Foreseeing from small pieces where a 2-RDM bound needs help: 8 electrons in 8 orbitals of trimethylaluminium with its C1–Al, Al–C3 and Al–C4 bonds stretched to 2.30 Å

Trimethylaluminium (C₃H₉Al, SMILES C[Al](C)C, with its heavy atoms numbered from the left), with its C1–Al, Al–C3 and Al–C4 bonds stretched from 1.99 to 2.30 Å. Bond lengths in Å: C4–H12 1.10. We keep 8 electrons in 8 localized RHF/6-31G* orbitals, and freeze the other 32. Filled in the mean field: 1 = σ(C4–H12), 2 = σ(C1–Al), 3 = σ(Al–C3), 4 = σ(Al–C4). Empty: 5 = sp(C1) − s(Al) + sp(C3) + sp(C4), 6 = σ*(C1–Al), 7 = σ*(Al–C3), 8 = σ*(C4–H12).

H = Σ h_pq E_pq + ½ Σ (pq|rs)(E_pq E_rs − δ_qr E_ps), where E_pq = a_p†a_q + b_p†b_q, and a and b annihilate up and down electrons. Our bounds are for this finite model, defined by these rounded integrals, with h_pq = h_qp, (pq|rs) = (qp|rs) = (rs|pq) and all others zero. Repulsion integrals under 15 were replaced by their mean field. All energies are in millihartree.
h11 = −2638, h22 = −2086, h33 = −2104, h44 = −2534, h55 = −1922, h66 = −1743, h77 = −1724, h88 = −1781, h12 = 6, h14 = −130, h16 = 19, h18 = −145, h23 = −42, h24 = −42, h25 = 106, h26 = 8, h27 = 51, h34 = −42, h35 = 103, h36 = −55, h37 = −6, h45 = −108, h46 = 57, h47 = −62, h48 = −53, h56 = 148, h57 = −130, h58 = −28, h67 = 91, h68 = 13, h78 = −37
(11|11) = 679, (11|22) = 143, (11|33) = 152, (11|44) = 376, (11|55) = 237, (11|66) = 214, (11|77) = 204, (11|88) = 629, (22|22) = 520, (22|33) = 206, (22|44) = 206, (22|55) = 298, (22|66) = 326, (22|77) = 263, (22|88) = 143, (33|33) = 520, (33|44) = 206, (33|55) = 296, (33|66) = 262, (33|77) = 329, (33|88) = 150, (44|44) = 520, (44|55) = 313, (44|66) = 289, (44|77) = 285, (44|88) = 384, (55|55) = 310, (55|66) = 293, (55|77) = 292, (55|88) = 240, (66|66) = 312, (66|77) = 269, (66|88) = 214, (77|77) = 312, (77|88) = 207, (88|88) = 634
(14|14) = 19, (18|18) = 154, (25|25) = 53, (26|26) = 54, (27|27) = 18, (35|35) = 53, (36|36) = 18, (37|37) = 55, (45|45) = 60, (46|46) = 34, (47|47) = 32, (48|48) = 20, (56|56) = 73, (57|57) = 72, (67|67) = 19
(11|14) = 19, (11|16) = −19, (11|25) = −22, (11|27) = −18, (11|35) = −20, (11|36) = 21, (11|45) = 87, (11|46) = −44, (11|47) = 48, (11|48) = 27, (11|56) = −71, (11|57) = 61, (11|67) = −27, (22|25) = 69, (22|26) = 44, (22|35) = −32, (22|36) = −23, (22|37) = 25, (22|45) = −34, (22|47) = −31, (22|56) = 108, (22|57) = 30, (33|25) = −32, (33|26) = −26, (33|27) = 22, (33|35) = 69, (33|37) = −44, (33|45) = −34, (33|46) = 31, (33|56) = −25, (33|57) = −109, (44|14) = 22, (44|18) = 80, (44|25) = −34, (44|27) = −29, (44|35) = −34, (44|36) = 29, (44|45) = 72, (44|46) = −29, (44|47) = 27, (44|56) = −82, (44|57) = 78, (44|67) = −27, (55|18) = 40, (66|18) = 28, (66|35) = −27, (66|37) = 23, (77|18) = 29, (77|25) = −26, (77|26) = −22, (88|16) = −16, (88|25) = −22, (88|27) = −18, (88|35) = −21, (88|36) = 21, (88|45) = 92, (88|46) = −50, (88|47) = 51, (88|48) = 18, (88|56) = −73, (88|57) = 65, (88|67) = −29
(14|48) = 16, (18|45) = 33, (18|46) = −22, (18|47) = 18, (18|56) = −21, (18|57) = 22, (25|26) = 50, (25|56) = 36, (26|56) = 21, (27|57) = −21, (35|37) = −50, (35|57) = −36, (36|56) = −22, (37|57) = 22, (45|46) = −37, (45|47) = 35, (45|56) = −28, (45|57) = 27, (45|67) = −19, (46|47) = −16, (46|57) = −23, (47|56) = −23

We want to raise a lower bound on the energy E of the lowest singlet. In a large molecule, trying every condition would be too slow. Can small pieces of it, as in the method of increments, tell us which to add? The variational 2-RDM (two-electron reduced density matrix) lower bound, or bootstrap, is a semidefinite program. Its unknowns are the one- and two-body moments (expectation values), and it minimizes ⟨H⟩ under conditions that the true state meets. The moments that it finds, the minimizer, need not be those of any state. They can be taken real, and averaged over spin rotations. We start with the sum rules ⟨N⟩ = 8, ⟨E_pq N⟩ = 8⟨E_pq⟩ and ⟨S²⟩ = 0, and with ⟨O†O⟩ ≥ 0 for every O that removes two electrons (the P condition), adds two (Q) or moves one (G). At each step we try several further conditions, and keep the cheapest that gains at least two thirds as much as the best.

For orbital 1, say, α1 = a1†a1, β1 = b1†b1, α1′ = 1 − α1, n1 = E11, m1 = 2 − n1, S1 is its spin, and z1, s1 and d1 project on zero, single and double occupation. A configuration lists the number of electrons in each orbital. The upper bound comes from a truncated configuration-interaction (CI) trial state, here multireference CISD (up to two electrons moved from 22220000 or 02220002), at −11422.663. Its main configurations, with their weights rounded down, are 22220000 94.7%, 02220002 0.74%, 22021010 0.64%, 20221100 0.63%, 22202000 0.53%, 20222000 0.39%. We build several such states with the help of full CI, which is affordable here, and pick one with a small error. Full CI also guides the search, by showing how much is left to gain. Numbers are computed in floating point unless they are called proved. Proved bounds are rounded outwards. Unproved energies and gains can be off by 1 in their last digit, as we round them so that they add up. Working uses the printed numbers, an expectation value given without working uses the unrounded moments, and a 0 may be a small number rounded.

We group each empty orbital with the filled one with which it has the largest exchange integral (pq|pq), which gives {1,8}, {2,6}, {3,7} and {4,5}. A piece is a few of these groups, with the other orbitals frozen at their mean-field occupations. P, Q and G are exact for two electrons or two holes, so the error starts with pairs of groups. We compare them with the lowest singlet of each such piece that has two to four empty orbitals.
piece | filled orbitals | largest integral that excites both | gap
{1,2,6,8} | σ(C4–H12) and σ(C1–Al) | none | 0.007
{1,3,7,8} | σ(C4–H12) and σ(Al–C3) | none | 0.007
{1,4,5,8} | σ(C4–H12) and σ(Al–C4) | (18|45) = 33 | 0.354
{2,3,6,7} | σ(C1–Al) and σ(Al–C3) | none | 0.264
{2,4,5,6} | σ(C1–Al) and σ(Al–C4) | none | 0.101
{3,4,5,7} | σ(Al–C3) and σ(Al–C4) | none | 0.110
If these errors simply added, the whole bound's would be 0.843.

Step 1. P, Q and G give −11428.436, which leaves a gap of 5.773. We show a few of the moments, rounded, in units of 10⁻⁴. We mostly pick ones that differ a lot from the trial state's, or that a test below depends on.
moment | meaning | trial state | minimizer
d6 | σ*(C1–Al) doubly occupied | 39 | 95
m1n8 | holes in σ(C4–H12) times electrons in σ*(C4–H12) | 334 | 356
m2m4 | holes in σ(C1–Al) times holes in σ(Al–C4) | 2 | 262
m4n8 | holes in σ(Al–C4) times electrons in σ*(C4–H12) | 31 | 119
n6n7 | electrons in σ*(C1–Al) times electrons in σ*(Al–C3) | 8 | 308
S5·S6 | spin correlation of orbital 5 and σ*(C1–Al) | −75 | −81
E52E62 | electrons from σ(C1–Al) to orbital 5 and from σ(C1–Al) to σ*(C1–Al) | −1105 | −1262
Against the trial state, the minimizer changes the terms of H that move no electrons by +12.59. Among the others, it saves most on moving two electrons from σ(C1–Al) to orbital 5 and σ*(C1–Al) (−1.57), then two electrons from σ(Al–C3) to orbital 5 and σ*(Al–C3) (−1.52), then a pair from σ(Al–C4) to orbital 5 (−1.19).
With K = n5 + n6 + n7 + n8 electrons excited, ⟨K(K − 1)⟩/⟨K⟩ would be 1 for double excitations alone. It is 1.02 in the trial state and 2.48 in the minimizer, whose excitations come in larger bunches.

To find the numbered tests, we scan thousands of simple inequalities at the minimizer, and pick a few that it breaks, favouring short ones with a large estimated gain.

(1) The spin of orbital 5 can couple to σ*(C1–Al) only while that holds one electron, and S5·S6 is −¾ in a singlet and ¼ in a triplet. So S5·S6 ≥ −¾ s6.
⟨¾ s6 + S5·S6⟩ = ¾(79) + (−81) = −21.75, which is impossible. The trial state gives 10.

(2) An odd number of electrons in σ(C4–H12), σ(Al–C4) and σ*(C4–H12) leaves a net spin. With Y = m1 + m4 − n8 − 1 and T = S1 + S4 + S8, Y + 2Tz is odd, so its square is at least 1, and averaging over rotations gives 3Y² + 4T² ≥ 3.
⟨Y²⟩ = ⟨1 − m1 − m4 + 3 n8 + 2 z1 + 2 z4 + 2 d8 + 2 m1m4 − 2 m1n8 − 2 m4n8⟩ = 10000 − 199 − 428 + 3(192) + 2(80) + 2(197) + 2(87) + 2(84) − 2(356) − 2(119) = 9895
⟨T²⟩ = ⟨¾ s1 + ¾ s4 + ¾ s8 + 2 S1·S4 + 2 S1·S8 + 2 S4·S8⟩ = ¾(39) + ¾(34) + ¾(18) + 2(−1) + 2(−16) + 2(−4) = 26.25
⟨3Y² + 4T² − 3⟩ = 3(9895) + 4(26.25) − 30000 = −210, which is impossible. The trial state gives 0.5.

Erdahl's T1 condition is ⟨O†O + OO†⟩ ≥ 0 for any sum O of products of three annihilators. The three-body terms cancel. T2 is like T1, but for products of a creator followed by two annihilators. Braces limit O to some orbitals. Doublet or quartet limits O to that spin. We can ask that a few orbitals have a positive reduced density matrix, with only the electron numbers and spins that the other orbitals can complete. Its higher moments are new unknowns, shared with any other condition on those orbitals.
A condition's cost is its number of Lagrange multipliers: one for an equation or inequality, and r(r + 1)/2 for each spin block with r rows, which makes 6304 for P, Q and G. Its gain is the rise in the bound when we add it and solve again. Its gain in its piece is defined in the same way, for the piece made of its own orbitals, with the conditions kept so far that lie there.
condition | cost | gain in its piece | gain
T1 on {1,4,5,8} | 220 | 0.320 | 0.195
T1 on {2,3,6,7} | 220 | 0.262 | 0.025
T1 on {3,4,5,7} | 220 | 0.089 | 0.075
quartet T2 on {1,2,6,8} | 300 | 0.001 | 0.078
quartet T2 on {1,3,7,8} | 300 | 0.000 | 0.080
density matrix of {2,4,5,6} | 945 | 0.101 | 0.838
We keep the density matrix of {2,4,5,6}, and the gap falls to 4.935.

Step 2.
moment | meaning | trial state | minimizer
d8 | σ*(C4–H12) doubly occupied | 80 | 88
m3n6 | holes in σ(Al–C3) times electrons in σ*(C1–Al) | 5 | 268
n6n7 | electrons in σ*(C1–Al) times electrons in σ*(Al–C3) | 8 | 252
E65 | an electron from orbital 5 to σ*(C1–Al) | 17 | 6
E76² | a pair from σ*(C1–Al) to σ*(Al–C3) | 35 | 66
⟨K(K − 1)⟩/⟨K⟩ is 2.28, against 1.02 in the trial state.

The negative eigenvalues of the whole T1 matrix, over spin orbitals, add up to −2752 in those units, with most weight on products of the orbitals 356 (7%), 247 (6%), 257 (5%) and 148 (4%). Those of T2 add up to −11817, led by 7†56 (2%), 6†57 (2%), 5†36 (2%) and 6†47 (2%).

(3) This tests the amplitude for moving a pair from σ*(C1–Al) to σ*(Al–C3) with the T2 operators u = b6†a5a7, v = b7†a5a6 and w = b6†a6a7, writing (u,v) for ⟨u†v + vu†⟩.
(u,u) = ⟨α5β6′α7 + α5′β6α7′⟩ = ⟨½ n6 − ¼ n5n6 + ¼ n5n7 − ¼ n6n7 + ⅓ S5·S6 + ⅓ S5·S7 + ⅓ S6·S7⟩ = ½(261) − ¼(170) + ¼(206) − ¼(252) + ⅓(−94) + ⅓(−73) + ⅓(4) ≈ 22.2
(v,v) = ⟨α5α6β7′ + α5′α6′β7⟩ = ⟨½ n7 + ¼ n5n6 − ¼ n5n7 − ¼ n6n7 + ⅓ S5·S6 + ⅓ S5·S7 + ⅓ S6·S7⟩ = ½(258) + ¼(170) − ¼(206) − ¼(252) + ⅓(−94) + ⅓(−73) + ⅓(4) ≈ 2.7
(w,w) = ⟨α6β6′α7 + α6′β6α7′⟩ = ⟨½ n6 − d6 + ⅔ S6·S7⟩ = ½(261) − 64 + ⅔(4) ≈ 69
(u,v) = ⟨−a7†b7†b6a6⟩ = ⟨−½ E76²⟩ = −½(66) = −33
(u,w) = ⟨−a6†a5β6 + a6†a5α7⟩ = ⟨−½ E65n6 + ⅙ E65n7 − ⅙ E75E67⟩ = −½(30) + ⅙(−58) − ⅙(23) = −28.5
(v,w) = ⟨a7†b7†b6a5⟩ = ⟨½ E75E76⟩ = ½(0) = 0
For O = 2u + 2v + w, (O,O) = 4(22.2) + 4(2.7) + 69 + 8(−33) + 4(−28.5) + 4(0) ≈ −209, which is impossible. The trial state gives 135.

(4) An odd number of electrons in σ(C4–H12) leaves a net spin. With Y = m1 − 1 and T = S1 + 2 S8, Y + 2Tz is odd, so 3Y² + 4T² ≥ 3.
⟨Y²⟩ = ⟨1 − m1 + 2 z1⟩ = 10000 − 199 + 2(80) = 9961
⟨T²⟩ = ⟨¾ s1 + 3 s8 + 4 S1·S8⟩ = ¾(38) + 3(17) + 4(−15) = 19.5
⟨3Y² + 4T² − 3⟩ = 3(9961) + 4(19.5) − 30000 = −39, which is impossible. The trial state gives 4.4.

T2′ extends T2 by letting each of its two squares add its own single annihilators, on any of the same orbitals, to O.
condition | cost | gain in its piece | gain
T1 on {1,4,5,8} | 220 | 0.320 | 0.224
T1 on {3,4,5,7} | 220 | 0.089 | 0.050
quartet T2 on {2,4,5,6} | 300 | 0.000 | 0.000
T1 on {1,2,4,5,6,8} | 2695 | 0.417 | 0.331
T2′ on {1,2,6,8} | 2928 | 0.007 | 0.065
T2′ on {1,3,7,8} | 2928 | 0.007 | 0.064
T2′ on {2,3,6,7} | 2928 | 0.264 | 0.077
We keep T1 on {1,4,5,8}, and the gap falls to 4.711.

Step 3.
moment | meaning | trial state | minimizer
m3n6 | holes in σ(Al–C3) times electrons in σ*(C1–Al) | 5 | 261
n5n7 | electrons in orbital 5 times electrons in σ*(Al–C3) | 98 | 215
n6n7 | electrons in σ*(C1–Al) times electrons in σ*(Al–C3) | 8 | 252
E65 | an electron from orbital 5 to σ*(C1–Al) | 17 | 8
E52E62 | electrons from σ(C1–Al) to orbital 5 and from σ(C1–Al) to σ*(C1–Al) | −1105 | −1237
⟨K(K − 1)⟩/⟨K⟩ is 2.18, against 1.02 in the trial state.

(5) This tests the amplitude for moving a pair from orbital 5 to σ*(Al–C3) with the T2 operators u = b7†a5a6, v = b5†a6a7 and w = b7†a6a7.
(u,u) = ⟨α5α6β7′ + α5′α6′β7⟩ = ⟨½ n7 + ¼ n5n6 − ¼ n5n7 − ¼ n6n7 + ⅓ S5·S6 + ⅓ S5·S7 + ⅓ S6·S7⟩ = 3
(v,v) = ⟨β5′α6α7 + β5α6′α7′⟩ = ⟨½ n5 − ¼ n5n6 − ¼ n5n7 + ¼ n6n7 + ⅓ S5·S6 + ⅓ S5·S7 + ⅓ S6·S7⟩ = 209
(w,w) = ⟨α6α7β7′ + α6′α7′β7⟩ = ⟨½ n7 − d7 + ⅔ S6·S7⟩ = 53
(u,v) = ⟨a7†b7†b5a5⟩ = ⟨½ E75²⟩ = 75
(u,w) = ⟨−a7†a5α6 + a7†a5β7⟩ = ⟨½ E75n7 − ⅙ E75n6 + ⅙ E65E76⟩ = −15
(v,w) = ⟨b7†b5 − b7†b5α6 − b7†b5α7⟩ = ⟨½ E75 − ½ E75n7 − ⅓ E75n6 − ⅙ E65E76⟩ = 7
For O = 3u − v + w, (O,O) = 9(3) + 209 + 53 − 6(75) + 6(−15) − 2(7) = −265, which is impossible. The trial state gives 75.

From here on, if no candidate gains much, we also try T2′ on one or two pieces of three groups, which we pick by an estimate on the whole molecule.
condition | cost | gain in its piece | gain
T1 on {1,2,6,8} | 220 | 0.001 | 0.021
quartet T2 on {1,3,7,8} | 300 | 0.000 | 0.026
density matrix of {3,4,5,7} | 945 | 0.110 | 0.660
T1 on {1,2,3,6,7,8} | 2695 | 0.313 | 0.091
T1 on {1,2,4,5,6,8} | 2695 | 0.227 | 0.107
T2′ on {2,3,6,7} | 2928 | 0.264 | 0.083
quartet T2 on {2,3,4,5,6,7} | 4095 | 1.850 | 2.037
We keep quartet T2 on {2,3,4,5,6,7}, and the gap falls to 2.674.

Step 4.
moment | meaning | trial state | minimizer
m1m2 | holes in σ(C4–H12) times holes in σ(C1–Al) | 4 | 199
m1n6 | holes in σ(C4–H12) times electrons in σ*(C1–Al) | 9 | 230
n6n8 | electrons in σ*(C1–Al) times electrons in σ*(C4–H12) | 8 | 228
E65 | an electron from orbital 5 to σ*(C1–Al) | 17 | 13
E52E62 | electrons from σ(C1–Al) to orbital 5 and from σ(C1–Al) to σ*(C1–Al) | −1105 | −1183
Against the trial state, the minimizer changes the terms of H that move no electrons by +8.19. Among the others, it saves most on moving an electron from orbital 5 to σ*(C1–Al) (−0.96), then two electrons from σ(C1–Al) to orbital 5 and σ*(C1–Al) (−0.78), then two electrons from σ(Al–C3) to orbital 5 and σ*(Al–C3) (−0.74).
⟨K(K − 1)⟩/⟨K⟩ is 1.72, against 1.02 in the trial state.

The negative eigenvalues of T1 add up to −1095, led by 146 (5%), 258 (5%), 166 (5%) and 126 (5%). Those of T2 add up to −5059, led by 6†58 (3%), 2†16 (3%), 5†16 (3%) and 6†28 (3%).

condition | cost | gain in its piece | gain
T1 on {2,4,5,6} | 220 | 0.000 | 0.000
quartet T2 on {1,2,6,8} | 300 | 0.001 | 0.015
quartet T2 on {1,4,5,8} | 300 | 0.000 | 0.044
quartet T2 on {3,4,5,7} | 300 | 0.089 | 0.000
density matrix of {1,3,7,8} | 945 | 0.007 | 0.018
density matrix of {3,4,5,7} | 945 | 0.110 | 0.079
T1 on {2,3,4,5,6,7} | 2695 | 0.133 | 0.183
T2′ on {2,3,6,7} | 2928 | 0.264 | 0.000
quartet T2 on {1,2,4,5,6,8} | 4095 | 0.236 | 0.130
T2′ on {1,3,4,5,7,8} | 30201 | 0.471 | 0.232
The last addition has cut the gain of the density matrix of {3,4,5,7} from 0.660 to 0.079. We keep T1 on {2,3,4,5,6,7}, and the gap falls to 2.491.

Step 5.
moment | meaning | trial state | minimizer
m1n6 | holes in σ(C4–H12) times electrons in σ*(C1–Al) | 9 | 225
n6n8 | electrons in σ*(C1–Al) times electrons in σ*(C4–H12) | 8 | 221
E65 | an electron from orbital 5 to σ*(C1–Al) | 17 | 15
E61n8 | an electron from σ(C4–H12) to σ*(C1–Al), times electrons in σ*(C4–H12) | 0 | 15
E52E62 | electrons from σ(C1–Al) to orbital 5 and from σ(C1–Al) to σ*(C1–Al) | −1105 | −1180
⟨K(K − 1)⟩/⟨K⟩ is 1.70, against 1.02 in the trial state.

(6) This tests the amplitude for moving an electron from σ(C4–H12) to σ*(C1–Al) with the T2 operators u = b6†a1a8, v = b1†a1a8 and w = b1†a1a5.
(u,u) = ⟨α1β6′α8 + α1′β6α8′⟩ = ⟨½ n8 + ¼ m1n6 − ¼ m1n8 − ¼ n6n8 + ⅓ S1·S6 + ⅓ S1·S8 + ⅓ S6·S8⟩ = ½(189) + ¼(225) − ¼(349) − ¼(221) + ⅓(1) + ⅓(−16) + ⅓(−1) ≈ 2.9
(v,v) = ⟨α1β1′α8 + α1′β1α8′⟩ = ⟨½ m1 − z1 + ⅔ S1·S8⟩ = ½(195) − 81 + ⅔(−16) ≈ 5.8
(w,w) = ⟨α1β1′α5 + α1′β1α5′⟩ = ⟨½ m1 − z1 + ⅔ S1·S5⟩ = ½(195) − 81 + ⅔(1) ≈ 17.2
(u,v) = ⟨b6†b1α1′ − b6†b1α8⟩ = ⟨½ E61m1 − ⅓ E61n8 − ⅙ E81E68⟩ = ½(−4) − ⅓(15) − ⅙(−3) = −6.5
(u,w) = ⟨−a5†b6†b1a8⟩ = ⟨−⅙ E51E68 − ⅓ E61E58⟩ = −⅙(−8) − ⅓(−8) = 4
(v,w) = ⟨−a8†a5α1′ + a8†a5β1′⟩ = ⟨⅙ E85m1 − ⅓ E81E15⟩ = ⅙(0) − ⅓(−8) ≈ 2.7
For O = 4u + 3v − w, (O,O) = 16(2.9) + 9(5.8) + 17.2 + 24(−6.5) − 8(4) − 6(2.7) ≈ −88, which is impossible. The trial state gives 52.

condition | cost | gain in its piece | gain
T1 on {1,2,6,8} | 220 | 0.001 | 0.027
T1 on {2,3,6,7} | 220 | 0.262 | 0.000
density matrix of {1,3,7,8} | 945 | 0.007 | 0.011
density matrix of {1,4,5,8} | 945 | 0.035 | 0.190
T1 on {1,2,4,5,6,8} | 2695 | 0.227 | 0.095
T2′ on {2,4,5,6} | 2928 | 0.000 | 0.000
T2′ on {3,4,5,7} | 2928 | 0.110 | 0.001
quartet T2 on {1,2,3,6,7,8} | 4095 | 0.314 | 0.029
T2′ on {1,3,4,5,7,8} | 30201 | 0.471 | 0.223
We keep the density matrix of {1,4,5,8}, and the gap falls to 2.301.

Step 6.
moment | meaning | trial state | minimizer
m1m2 | holes in σ(C4–H12) times holes in σ(C1–Al) | 4 | 181
m2n5 | holes in σ(C1–Al) times electrons in orbital 5 | 293 | 347
m2n8 | holes in σ(C1–Al) times electrons in σ*(C4–H12) | 4 | 178
E65 | an electron from orbital 5 to σ*(C1–Al) | 17 | 15
E52E62 | electrons from σ(C1–Al) to orbital 5 and from σ(C1–Al) to σ*(C1–Al) | −1105 | −1180
⟨K(K − 1)⟩/⟨K⟩ is 1.54, against 1.02 in the trial state.

The negative eigenvalues of T1 add up to −843, led by 258 (13%), 137 (9%), 268 (6%) and 146 (6%). Those of T2 add up to −3647, led by 5†16 (4%), 6†58 (4%), 1†25 (3%) and 8†18 (3%).

(7) This tests the amplitude for moving an electron from orbital 5 to σ*(C1–Al) with the T2 operators u = b1†a2a5 and v = b1†a2a6.
(u,u) = ⟨β1′α2α5 + β1α2′α5′⟩ = ⟨½ m2 − ¼ m1m2 + ¼ m1n5 − ¼ m2n5 + ⅓ S1·S2 + ⅓ S1·S5 + ⅓ S2·S5⟩ = ½(313) − ¼(181) + ¼(38) − ¼(347) + ⅓(1) + ⅓(−1) + ⅓(−1) ≈ 34
(v,v) = ⟨β1′α2α6 + β1α2′α6′⟩ = ⟨½ m2 − ¼ m1m2 + ¼ m1n6 − ¼ m2n6 + ⅓ S1·S2 + ⅓ S1·S6 + ⅓ S2·S6⟩ = ½(313) − ¼(181) + ¼(183) − ¼(289) + ⅓(1) + ⅓(−1) + ⅓(0) ≈ 85
(u,v) = ⟨a6†a5β1′ − a6†a5α2′⟩ = ⟨⅓ E65m1 − ⅙ E65m2 − ⅙ E61E15 − ⅙ E62E25⟩ = ⅓(3) − ⅙(288) − ⅙(3) − ⅙(145) ≈ −72
For O = 3u + 2v, (O,O) = 9(34) + 4(85) + 12(−72) = −218, which is impossible. The trial state gives 88.

condition | cost | gain in its piece | gain
T1 on {1,2,6,8} | 220 | 0.001 | 0.013
T1 on {1,3,7,8} | 220 | 0.000 | 0.001
quartet T2 on {2,3,6,7} | 300 | 0.262 | 0.000
T1 on {1,3,4,5,7,8} | 2695 | 0.213 | 0.043
T2′ on {1,4,5,8} | 2928 | 0.000 | 0.000
T2′ on {3,4,5,7} | 2928 | 0.110 | 0.000
quartet T2 on {1,2,3,6,7,8} | 4095 | 0.314 | 0.017
T2′ on {1,2,4,5,6,8} | 30201 | 0.178 | 0.090
T2′ on {1,3,4,5,7,8} | 30201 | 0.331 | 0.081
T2′ on {2,3,4,5,6,7} | 30201 | 0.326 | 0.371
We keep T2′ on {2,3,4,5,6,7}, and the gap falls to 1.930.

At four of the six steps, a condition with the largest gain in its piece also gained most in the whole. These six additions cost 39101. Leaving out each addition in turn would lose 0.002, 0.000, 0.000, 0.004, 0.194 and 0.371. So quartet T2 on {2,3,4,5,6,7}, for one, could now be dropped. For comparison, P, Q and G would leave 2.208 with all of T1 at a cost of 15792, or 1.375 with all of T2′ at a cost of 164856.

For the conditions that we kept, the Lagrange multipliers write H as a constant plus terms with nonnegative expectation values (a sum-of-squares certificate, too long to print). Rounding them and the trial state, checking in exact arithmetic and rounding the result outwards proves −11424.594 ≤ E ≤ −11422.663.
Evaluating the certificate in the trial state shows where the remaining gap is, rounded so as to add up: 0.102 in P, 0.138 in Q, 0.705 in G, 0.014 in the density matrix of {2,4,5,6}, 0.002 in quartet T2 on {2,3,4,5,6,7}, 0.031 in T1 on {2,3,4,5,6,7}, 0.029 in the density matrix of {1,4,5,8} and 0.909 in T2′ on {2,3,4,5,6,7}. The other condition has under 0.001. Full CI gives −11423.957, so 1.294 of the gap is the trial state's own error.